Rotating before bounding: an Ising model with transverse fields on some sites on a triangle with a tail

Each site has a spin ½ with Pauli matrices X, Y, Z, and a string is a product of these. Enclose the lowest eigenvalue E₀ of
  (a) H = −Z₁Z₂ − Z₁Z₃ − Z₂Z₃ − Z₃Z₄ − X₁
  (b) H = Z₁Z₂ + 2Z₁Z₃ + 2Z₂Z₃ + Z₃Z₄ − 3X₁ − 4X₃

Bounds, including intermediate ones, are rounded outwards (lower ones down, upper ones up). Percentages come from the rounded numbers as printed.

(a) A sum Σ aP of mutually anticommuting strings squares to Σ a², so it is at least −√(Σ a²). Splitting the terms into such groups,
  −X₁ − Z₁Z₂ ≥ −√(1 + 1) = −√2
  −Z₁Z₃ − Z₂Z₃ − Z₃Z₄ ≥ −3 (term by term)
and E₀ ≥ −3 − √2 ≥ −4.4143.

A unitary U = exp(iθG/2) keeps the spectrum but changes this bound, so G and θ can be chosen to improve it. A string P that anticommutes with G becomes U†PU = cP + i·sPG, where c = cos θ and s = sin θ. G = Y₁Z₂ with c = 0.6, s = −0.8 sends
  −Z₁Z₂ → −0.6Z₁Z₂ + 0.8X₁, −Z₁Z₃ → −0.6Z₁Z₃ + 0.8X₁Z₂Z₃, −X₁ → −0.6X₁ − 0.8Z₁Z₂
and gives H′ = −1.4Z₁Z₂ + 0.2X₁ − 0.6Z₁Z₃ + 0.8X₁Z₂Z₃ − Z₂Z₃ − Z₃Z₄.

Grouping again,
  0.2X₁ − 0.6Z₁Z₃ ≥ −0.633
  −1.4Z₁Z₂ + 0.8X₁Z₂Z₃ ≥ −1.613
  −Z₂Z₃ ≥ −1
  −Z₃Z₄ ≥ −1
so E₀ ≥ −4.246.

For an upper bound, use the original H and take these blocks side by side (unnormalized, with Z = 1 on ↑):
  4|↑↑⟩ + |↓↑⟩ on sites 1 and 2, with ⟨X₁⟩ = 8/17, ⟨Z₁⟩ = ⟨Z₁Z₂⟩ = 15/17, ⟨Z₂⟩ = 1
  |↑↑⟩ on sites 3 and 4, with ⟨Z₃⟩ = ⟨Z₃Z₄⟩ = 1
A term's mean is the product of its parts' means in the blocks. This gives ⟨H⟩ = −15/17 − 15/17 − 1 − 1 − 8/17 = −72/17 ≤ −4.2352.

Hence −4.246 ≤ E₀ ≤ −4.2352, a gap of 0.26% of the trial energy's depth below the spectrum's mean (at 0). Numerically (uncertified) E₀ ≈ −4.2361, so the lower bound has 92% of the slack.

(b) Grouping the terms,
  −3X₁ + 2Z₁Z₃ ≥ −√(9 + 4) = −√13
  −4X₃ + 2Z₂Z₃ ≥ −√(16 + 4) = −2√5
  Z₁Z₂ + Z₃Z₄ ≥ −2 (term by term)
and E₀ ≥ −2 − 2√5 − √13 ≥ −10.0777.

G = Y₁Z₂ with c = 0.96, s = −0.28 sends
  Z₁Z₂ → 0.96Z₁Z₂ − 0.28X₁, 2Z₁Z₃ → 1.92Z₁Z₃ − 0.56X₁Z₂Z₃, −3X₁ → −2.88X₁ − 0.84Z₁Z₂
and gives H′ = 0.12Z₁Z₂ − 3.16X₁ + 1.92Z₁Z₃ − 0.56X₁Z₂Z₃ + 2Z₂Z₃ + Z₃Z₄ − 4X₃.
G = Y₃Z₄ with c = 0.96, s = −0.28 sends
  1.92Z₁Z₃ → 1.8432Z₁Z₃ − 0.5376Z₁X₃Z₄, −0.56X₁Z₂Z₃ → −0.5376X₁Z₂Z₃ + 0.1568X₁Z₂X₃Z₄, 2Z₂Z₃ → 1.92Z₂Z₃ − 0.56Z₂X₃Z₄, Z₃Z₄ → 0.96Z₃Z₄ − 0.28X₃, −4X₃ → −3.84X₃ − 1.12Z₃Z₄
and gives H″ = 0.12Z₁Z₂ − 3.16X₁ + 1.8432Z₁Z₃ − 0.5376Z₁X₃Z₄ − 0.5376X₁Z₂Z₃ + 0.1568X₁Z₂X₃Z₄ + 1.92Z₂Z₃ − 0.56Z₂X₃Z₄ − 0.16Z₃Z₄ − 4.12X₃.

Grouping again,
  −3.16X₁ + 1.8432Z₁Z₃ − 0.5376Z₁X₃Z₄ ≥ −3.698
  0.12Z₁Z₂ ≥ −0.12
  −4.12X₃ + 1.92Z₂Z₃ ≥ −4.546
  −0.5376X₁Z₂Z₃ − 0.56Z₂X₃Z₄ ≥ −0.777
  0.1568X₁Z₂X₃Z₄ − 0.16Z₃Z₄ ≥ −0.225
so E₀ ≥ −9.366.

For an upper bound, use the original H and take these blocks side by side:
  3|↑↑↑⟩ + 7|↑↑↓⟩ + 4|↓↑↑⟩ + 6|↓↑↓⟩ on sites 1, 2 and 3, with ⟨X₁⟩ = 54/55, ⟨X₃⟩ = 9/11, ⟨Z₃⟩ = ⟨Z₂Z₃⟩ = −6/11, ⟨Z₁Z₂⟩ = 3/55, ⟨Z₁Z₃⟩ = −2/11
  |↑⟩ on site 4, with ⟨Z₄⟩ = 1
This gives ⟨H⟩ = 3/55 + 2·(−2/11) + 2·(−6/11) − 6/11 − 3·(54/55) − 4·(9/11) = −449/55 ≤ −8.1636.

Hence −9.366 ≤ E₀ ≤ −8.1636, a gap of 15% of the trial energy's depth below the spectrum's mean (at 0). Numerically E₀ ≈ −8.1677, so the lower bound has over 99% of the slack.